Bounds on the magnetization curve of the spin-1/2 Heisenberg antiferromagnet on the bilayer Cairo pentagonal lattice, J = (1, 1/2, 1, 2/3)

Spins 1/2 sit on the infinite bilayer Cairo pentagonal lattice. Its 2D cell has twelve sites (A1 to A4, B1 to B8), and B7(0,−1) is B7 shifted by (0,−1) cells. Each cell's 26 bonds form four symmetry classes:
class 1, J₁ = 1: A1–B1, A1–B2, A1–B3, A1–B7(0,−1), A2–B4, A2–B5(0,1), A2–B6, A2–B8(1,0), A3–B1(1,0), A3–B2, A3–B3(1,1), A3–B7, A4–B4, A4–B5(−1,0), A4–B6(0,−1), A4–B8 (in a layer, making separate nets)
class 2, J₂ = 1/2: B1–B7, B2–B3(1,0), B4–B5, B6–B8 (in a layer, making dimers)
class 3, J₃ = 1: A1–A4, A2–A3 (rungs, making dimers)
class 4, J₄ = 2/3: B1–B8, B2–B4, B3–B5(−1,0), B6–B7 (rungs, making dimers)
H = Σ J Sᵢ·Sⱼ − h Σ Sᶻᵢ counts each bond once, with ħ = 1. Bound the ground-state energy per site e at every h ≥ 0, and the field h* at which all spins become polarized.

Decimal bounds and ranges are rounded outwards (lower ends down, upper ends up). Gaps and the trial energy's size come from the rounded bounds.

Let c₁, c₂, c₃, c₄ be the mean of ⟨S·S⟩ over each class, and m that of ⟨Sᶻ⟩, which by site letter is m = (1/3)m(A) + (2/3)m(B). Then e = (4/3)c₁ + (1/6)c₂ + (1/6)c₃ + (2/9)c₄ − hm. A piece with total spin T has Tᶻ ≤ T, so any rising line under its levels, plotted against T, is an operator inequality in Tᶻ. Averaged over the piece's symmetry copies, it holds for these means in any state. S₁, S₂, … are a piece's spins as listed, and a sum of spins shares its letter with its quantum number.

The bond A1–B1 has levels −3/4, 1/4 at T = 0, 1, so c₁ ≥ max[−3/4, m(A) + m(B) − 3/4].
The bond B1–B7 likewise gives c₂ ≥ max[−3/4, 2m(B) − 3/4].
The bond A1–A4 likewise gives c₃ ≥ max[−3/4, 2m(A) − 3/4].
The bond B1–B8 likewise gives c₄ ≥ max[−3/4, 2m(B) − 3/4].
(a) On the four-arm star {A1, B1, B2, B3, B7(0,−1)}, K = S₂+S₃+S₄+S₅ and T = S₁+K give S₁·K = (1/2)T(T+1) − (1/2)K(K+1) − 3/8. Its lowest level for each T is −1, −3/2, 1 at T = 1/2, 3/2, 5/2, and Tᶻ averages to m(A) + 4m(B). So
  4c₁ ≥ max[−3/2, (5/2)m(A) + 10m(B) − 21/4].
(b) On the five-arm star {A1, A4, B1, B2, B3, B7(0,−1)}, K = S₂+…+S₆ and T = S₁+K give S₁·K = (1/2)T(T+1) − (1/2)K(K+1) − 3/8. Its lowest level for each T is −3/4, −5/4, −7/4, 5/4 at T = 0, 1, 2, 3, and Tᶻ averages to 2m(A) + 4m(B). So
  4c₁ + c₃ ≥ max[−7/4, 6m(A) + 12m(B) − 31/4].
(c) The four-arm star {B1, A1, B7, B8, A3(−1,0)} has the levels of (a), and Tᶻ averages to 2m(A) + 3m(B). So
  2c₁ + c₂ + c₄ ≥ max[−3/2, 5m(A) + (15/2)m(B) − 21/4].

Minimizing e under these, with c₁ ≤ 1/4, c₂ ≤ 1/4, c₃ ≤ 1/4, c₄ ≤ 1/4, |m(A)| ≤ 1/2 and |m(B)| ≤ 1/2, gives a broken line:
h | optimal c₁, c₂, c₃, c₄ | optimal m(A), m(B) | e ≥
0 to 1/6 | −3/8, 0, −1/4, −3/4 | 1/4, 0 | −17/24 − (1/12)h
1/6 to 1/3 | −3/8, −1/4, −1/4, −1/2 | 1/4, 1/8 | −25/36 − (1/6)h
1/3 to 5/3 | −3/8, −3/8, −1/4, −3/8 | 3/16, 3/16 | −11/16 − (3/16)h
5/3 to 9/4 | −5/14, −11/28, −9/28, −11/28 | 3/14, 5/28 | −43/63 − (4/21)h
9/4 to 79/18 | −2/7, 1/28, −17/28, 1/28 | 1/14, 11/28 | −59/126 − (2/7)h
above 79/18 | 1/4, 1/4, 1/4, 1/4 | 1/2, 1/2 | 17/36 − (1/2)h
As e is concave in h, and its slope is at least −1/2, only the corners need proof, each by a positive combination of the inequalities. For example:
  h = 0: e = (1/18)c₄ + (1/3)c₁ + (1/6)(4c₁ + c₃) + (1/6)(2c₁ + c₂ + c₄) ≥ −1/24 − 1/8 − 7/24 − 1/4 = −17/24
  h = 5/3: e = (5/9)(c₁ − m(A) − m(B)) + (1/9)(c₂ − 2m(B)) + (1/6)(c₄ − 2m(B)) + (1/6)(4c₁ + c₃) + (1/18)(2c₁ + c₂ + c₄) ≥ −5/12 − 1/12 − 1/8 − 7/24 − 1/12 = −1
  h = 79/18: e = (64/81)(c₁ − m(A) − m(B)) + (1/6)(c₂ − 2m(B)) + (1/6)(c₃ − 2m(A)) + (2/9)(c₄ − 2m(B)) + (11/162)(8c₁ − 5m(A) − 20m(B)) ≥ −16/27 − 1/8 − 1/8 − 1/6 − 77/108 = −31/18

Trial states give upper bounds. In the cone state the spins have azimuth 0° at A1, 180° at A2, 0° at A3, 180° at A4, 180° at B1, 180° at B2, 180° at B3, 0° at B4, 0° at B5, 0° at B6, 180° at B7, 0° at B8 in every cell, and one polar angle θ. So e ≤ −(7/18) sin²θ + (17/36) cos²θ − (1/2)h cos θ, which is least at cos θ = (9/31)h, up to 1.
State 1 has each class-3 bond at its lowest level with T = Tᶻ = 0, and the other spins up: c₁ = 0, c₂ = 1/4, c₃ = −3/4, c₄ = 1/4 and m = 1/3, so e ≤ −1/36 − (1/3)h.
State 2 has all spins up: c₁ = 1/4, c₂ = 1/4, c₃ = 1/4, c₄ = 1/4 and m = 1/2, so e ≤ 17/36 − (1/2)h.

The pieces are added one at a time below. Gaps are relative to 0.388, the size of the trial energy at h = 0. The last column is what the inequalities allow once e is at most the trial energy, before that is rounded.
h | e ≥ from bonds | with (a) | with (b) | with (c) | e ≤ | gap | m over its saturated value
0 | −1.417 | −0.917 | −0.834 | −0.709 | −0.388 (cone) | 83% | ≤ 0.61
1 | −1.417 | −0.917 | −0.917 | −0.875 | −0.461 (cone) | 107% | ≤ 0.75
2 | −1.417 | −1.125 | −1.070 | −1.064 | −0.694 (state 1) | 95% | ≤ 0.87
3 | −1.528 | −1.375 | −1.326 | −1.326 | −1.042 (cone) | 73% | 0.22 to 0.98
4 | −1.695 | −1.625 | −1.612 | −1.612 | −1.527 (state 2) | 22% | 0.47 to 1.00

Above h = 79/18 the lower bound equals the polarized state's energy, so h* ≤ 79/18. The cone is lower than that state up to h = 31/9. Small tilts εu, with u = −7, 7, −7, 7, 3, 3, 3, −3, −3, −3, 3, −3 on A1, A2, A3, A4, B1, B2, B3, B4, B5, B6, B7, B8, do better. As Σ(uᵢ − uⱼ)² is 1600, 0, 392 and 144 by class, they change a cell's energy by ε²/2 times hΣSᵢuᵢ² − ΣJSᵢSⱼ(uᵢ − uⱼ)² = 134h − 522, which is negative for h < 261/67. So 3.895 ≤ h* ≤ 4.389.